The order of the low levels of He₃⁴⁺ (isosceles triangle with apex angle 120°, R = 2 bohr)

Two electrons move in the continuum around fixed nuclei: He(1) and He(3) are each a distance R from He(2), at an angle of 120°, where R = 2. In atomic units Ĥ = h₁ + h₂ + 1/r₁₂, with h = −∇²/2 − 2/r_He(1) − 2/r_He(2) − 2/r_He(3). Energies omit the nuclear repulsion, 2·4/2 + 4/3.464 ≈ 5.155. The point group is C2v, with He(1) at (0, 1.73, −0.33), He(2) at (0, 0, 0.67) and He(3) at (0, −1.73, −0.33). Levels are numbered 1¹A₁, 2¹A₁, … in each sector. How much of their order can be proved?

Bounds are rounded outwards (lower ones down, upper ones up). Gaps come from the printed numbers.

The states of h below −1.13 are counted by the eigenvalues above 1 of its Birman–Schwinger kernel. Expanding that in 1518 Sturmians, with a bound on the rest, shows that eigenvalue number 18 is at most 0.972, so there are only 17: 8×a₁ + 4×b₂ + 4×b₁ + a₂. Gaussian orbitals |i⟩ approximate those, and 3×b₂ + 4×a₁ + a₂ + 2×b₁ more allow for correlation. Bounds on their residuals prove h ≥ Σ eᵢ|i⟩⟨i| − 1.13(1 − P), where P projects on all 27. These are the main ones used below, with their radius about the centre of charge, their mean inverse distance from each kind of centre (which shows where they sit) and their e:

orbital | √⟨r²⟩ | ⟨1/r_He(1)⟩ | ⟨1/r_He(2)⟩ | e
1a₁ | 1.17 | 0.62 | 1.70 | −4.101
1b₂ | 1.85 | 1.15 | 0.54 | −3.595
2a₁ | 1.78 | 1.06 | 0.93 | −3.420
1b₁ | 1.87 | 0.47 | 0.66 | −2.188
3a₁ | 1.8 | 0.54 | 0.64 | −2.182
2b₂ | 2.1 | 0.56 | 0.68 | −1.929

Without repulsion a configuration has its bare energy, the sum of its e. A state with an electron outside P is only known to lie above −4.101 − 1.13 = −5.231, a ceiling on every bound from these orbitals. Bazley's projection restores part of the repulsion: by Cauchy–Schwarz, 1/r₁₂ is at least the operator that is (Q r₁₂ Q)⁻¹ on a set Q of configurations and 0 elsewhere, so that replacement lowers every level. Here Q holds all 729 products, and the true Ĥ in the same space gives upper bounds (15 s). Each gap is relative to the level's distance below the one-electron ion at −4.099.

level | leading configuration (uncertified) | its bare energy | lower | upper | gap
1¹A₁ | (1a₁)² 77% | −4.101 − 4.101 = −8.202 | −7.435 | −7.407 | 0.85%
1³B₂ | 1a₁ 1b₂ 97% | −4.101 − 3.595 = −7.696 | −7.247 | −7.239 | 0.25%
1¹B₂ | 1a₁ 1b₂ 93% | −4.101 − 3.595 = −7.696 | −7.099 | −7.083 | 0.54%
1³A₁ | 1a₁ 2a₁ over 99% | −4.101 − 3.420 = −7.521 | −7.023 | −7.013 | 0.34%
2¹A₁ | (1b₂)² 42% | −3.595 − 3.595 = −7.190 | −6.840 | −6.803 | 1.4%
2³B₂ | 1b₂ 2a₁ 97% | −3.595 − 3.420 = −7.015 | −6.650 | −6.644 | 0.24%
3¹A₁ | 1a₁ 2a₁ 49% | −4.101 − 3.420 = −7.521 | −6.514 | −6.440 | 3.2%
2¹B₂ | 1b₂ 2a₁ 85% | −3.595 − 3.420 = −7.015 | −6.057 | −5.960 | 5.2%
4¹A₁ | (2a₁)² 56% | −3.420 − 3.420 = −6.840 | −6.021 | −5.933 | 4.8%
1³B₁ | 1a₁ 1b₁ 96% | −4.101 − 2.188 = −6.289 | −5.782 | −5.769 | 0.78%
2³A₁ | 1a₁ 3a₁ 96% | −4.101 − 2.182 = −6.283 | −5.779 | −5.763 | 0.96%
1¹B₁ | 1a₁ 1b₁ 92% | −4.101 − 2.188 = −6.289 | −5.721 | −5.696 | 1.6%
5¹A₁ | 1a₁ 3a₁ 86% | −4.101 − 2.182 = −6.283 | −5.715 | −5.678 | 2.3%
3³B₂ | 1a₁ 2b₂ 93% | −4.101 − 1.929 = −6.030 | −5.538 | −5.508 | 2.1%

The same calculation puts every other level at −5.488 or above, so exactly 8·1 + 6·3 = 26 states lie lower, counting each level's spin and spatial degeneracy. The proved order is 1¹A₁ < 1³B₂ < 1¹B₂ < 1³A₁ < 2¹A₁ < 2³B₂ < 3¹A₁ < {2¹B₂, 4¹A₁} < {1³B₁, 2³A₁} < {1¹B₁, 5¹A₁} < 3³B₂, with overlapping enclosures in braces.

Separate Temple–Lehmann bounds with correlated Gaussians narrow 1¹A₁ to [−7.4100467, −7.4099748], 1³B₂ to [−7.240273, −7.2402466], 1¹B₂ to [−7.0852172, −7.0851884] and 2³B₂ to [−6.644446, −6.644393].

Where one configuration makes up at least half of both a triplet and a singlet of the same symmetry, the best of these enclosures test Hund's rule. The means are those of the pure configuration in each spin:

configuration | levels | ⟨r₁₂⟩ | ⟨1/r₁₂⟩ | singlet − triplet | lower level
1a₁ 1b₂ | 1³B₂, 1¹B₂ | 2.37, 1.81 | 0.475, 0.710 | [0.1550294, 0.1550846] | triplet
1b₂ 2a₁ | 2³B₂, 2¹B₂ | 3.13, 1.34 | 0.361, 1.12 | [0.587393, 0.684446] | triplet
1a₁ 1b₁ | 1³B₁, 1¹B₁ | 2.12, 1.92 | 0.552, 0.671 | [0.048, 0.086] | triplet
1a₁ 3a₁ | 2³A₁, 5¹A₁ | 2.13, 1.96 | 0.549, 0.666 | [0.048, 0.101] | triplet